Li²⁺ in a spherical cavity with a screening cloud: hypervirial bounds

In atomic units, H = −½∇² − 3/r + 6 − 8r² acts in the 3D continuum region r < 0.5, with ψ = 0 at r = 0.5. The terms after the first two are the potential of a uniform cloud of charge −2 that fills the ball. Use moments of the density to locate E, the second level with ℓ = 1, and its force on the wall at r = R = 0.5, meaning −∂E/∂R at fixed potential. Levels are counted within that sector.

Bounds, including intermediate ones, are rounded outwards (lower ones down, upper ones up). Gaps come from the printed numbers.

With r = ½x and e = ½E, u = r × (radial function) obeys −u″ + Qu = eu, where Q = 2/x² − 3/x + 3 − x². Let ∫u² dx = 1 and w = u′(1)². For g(0) = 0, the commutator with g∂ + ∂g gives ⟨Dg⟩ = g(1)w, where Dg = ½g‴ + 2(e − Q)g′ − Q′g. So
  g = x: w = 2e + 3⟨1/x⟩ − 6 + 4⟨x²⟩
  g = x²: w = 4e⟨x⟩ − 4⟨1/x⟩ + 9 − 12⟨x⟩ + 6⟨x³⟩
  g = x³: w = 6e⟨x²⟩ − 5 + 15⟨x⟩ − 18⟨x²⟩ + 8⟨x⁴⟩
  g = x⁴: w = 8e⟨x³⟩ + 21⟨x²⟩ − 24⟨x³⟩ + 10⟨x⁵⟩
  g = x⁵: w = 10e⟨x⁴⟩ + 14⟨x²⟩ + 27⟨x³⟩ − 30⟨x⁴⟩ + 12⟨x⁶⟩
  g = x⁶: w = 12e⟨x⁵⟩ + 40⟨x³⟩ + 33⟨x⁴⟩ − 36⟨x⁵⟩ + 14⟨x⁷⟩
  g = x⁷: w = 14e⟨x⁶⟩ + 81⟨x⁴⟩ + 39⟨x⁵⟩ − 42⟨x⁶⟩ + 16⟨x⁸⟩
  g = x⁸: w = 16e⟨x⁷⟩ + 140⟨x⁵⟩ + 45⟨x⁶⟩ − 48⟨x⁷⟩ + 18⟨x⁹⟩
If Dg > 0 inside and g(1) ≤ 0, the two sides have opposite signs, so no level has that e. Dg is linear in e, so checking two energies excludes all between. The windows below are placed knowing the levels, from local-energy bounds.

g = x − 25x³ − 64x⁴ + 566x⁵ − 1069x⁶ + 814x⁷ − 223x⁸ has g(1) = 0 and
  x·Dg = e(2x − 150x³ − 512x⁴ + 5660x⁵ − 12828x⁶ + 11396x⁷ − 3568x⁸) + 3 + 119x − 375x² + 7034x³ − 25942x⁴ + 13477x⁵ + 38370x⁶ − 37431x⁷ − 4262x⁸ + 13024x⁹ − 4014x¹⁰.
At e = 27 that is 3 + 173x − 375x² + 2984x³ − 39766x⁴ + 166297x⁵ − 307986x⁶ + 270261x⁷ − 100598x⁸ + 13024x⁹ − 4014x¹⁰, which stays above 1.1 on 0 < x < 1, coming closest near x = 0.72.
At e = 34 that is 3 + 187x − 375x² + 1934x³ − 43350x⁴ + 205917x⁵ − 397782x⁶ + 350033x⁷ − 125574x⁸ + 13024x⁹ − 4014x¹⁰, which stays above 1.3 on 0 < x < 1, coming closest near x = 0.79.
This excludes 27 ≤ e ≤ 34.

g = 3x − 38x² + 391x³ − 2068x⁴ + 5263x⁵ − 6760x⁶ + 4252x⁷ − 1043x⁸ has g(1) = 0 and
  x·Dg = e(6x − 152x² + 2346x³ − 16544x⁴ + 52630x⁵ − 81120x⁶ + 59528x⁷ − 16688x⁸) + 161 − 2315x + 6321x² + 23228x³ − 78895x⁴ − 33430x⁵ + 242488x⁶ − 162363x⁷ − 44576x⁸ + 68032x⁹ − 18774x¹⁰.
At e = 38 that is 161 − 2087x + 545x² + 112376x³ − 707567x⁴ + 1966510x⁵ − 2840072x⁶ + 2099701x⁷ − 678720x⁸ + 68032x⁹ − 18774x¹⁰, which stays above 1 on 0 < x < 1, coming closest near x = 0.75.
At e = 41 that is 161 − 2069x + 89x² + 119414x³ − 757199x⁴ + 2124400x⁵ − 3083432x⁶ + 2278285x⁷ − 728784x⁸ + 68032x⁹ − 18774x¹⁰, which stays above 0.09 on 0 < x < 1, coming closest near x = 0.38.
This excludes 38 ≤ e ≤ 41.

Local-energy bounds show that the second level is the only one between e = 41 and 84, with the next Δ ≈ 58.3 higher. For each degree of g, linear programs extend chains of excluded windows inwards from those two values until the steps become small, each aimed part of the way to the known level and checked exactly. On what is left, any g with g(1) = 1 puts w between the extremes of Dg.
degree | new windows | e ≥ | e ≤ | gap/Δ | w ≥ | w ≤ | seconds
4 | 0 | 41 | 84 | 0.74 | – | – | 0.06
6 | 0 | 41 | 84 | 0.74 | – | – | 0.08
8 | 1 | 41 | 84 | 0.74 | – | – | 0.1
10 | 6 | 52 | 84 | 0.55 | – | – | 0.3
12 | 20 | 54.5 | 56.2 | 0.029 | 111.6 | 114.9 | 0.8
14 | 15 | 55.15 | 55.31 | 0.0027 | 112.88 | 113.19 | 0.8
16 | 12 | 55.2069 | 55.2169 | 1.7e-4 | 112.991 | 113.012 | 0.8
The best of these give 110.413 ≤ E ≤ 110.434, and the force w/(2R³) = w/0.25 lies between 451.964 and 452.048.

The eigenfunction has e ≈ 55.2, ⟨1/x⟩ ≈ 2.398, ⟨x⟩ ≈ 0.5367 and ⟨x²⟩ ≈ 0.3461 (uncertified), so the first relation reads w ≈ 110.4 + 7.2 − 6.0 + 1.4 ≈ 113.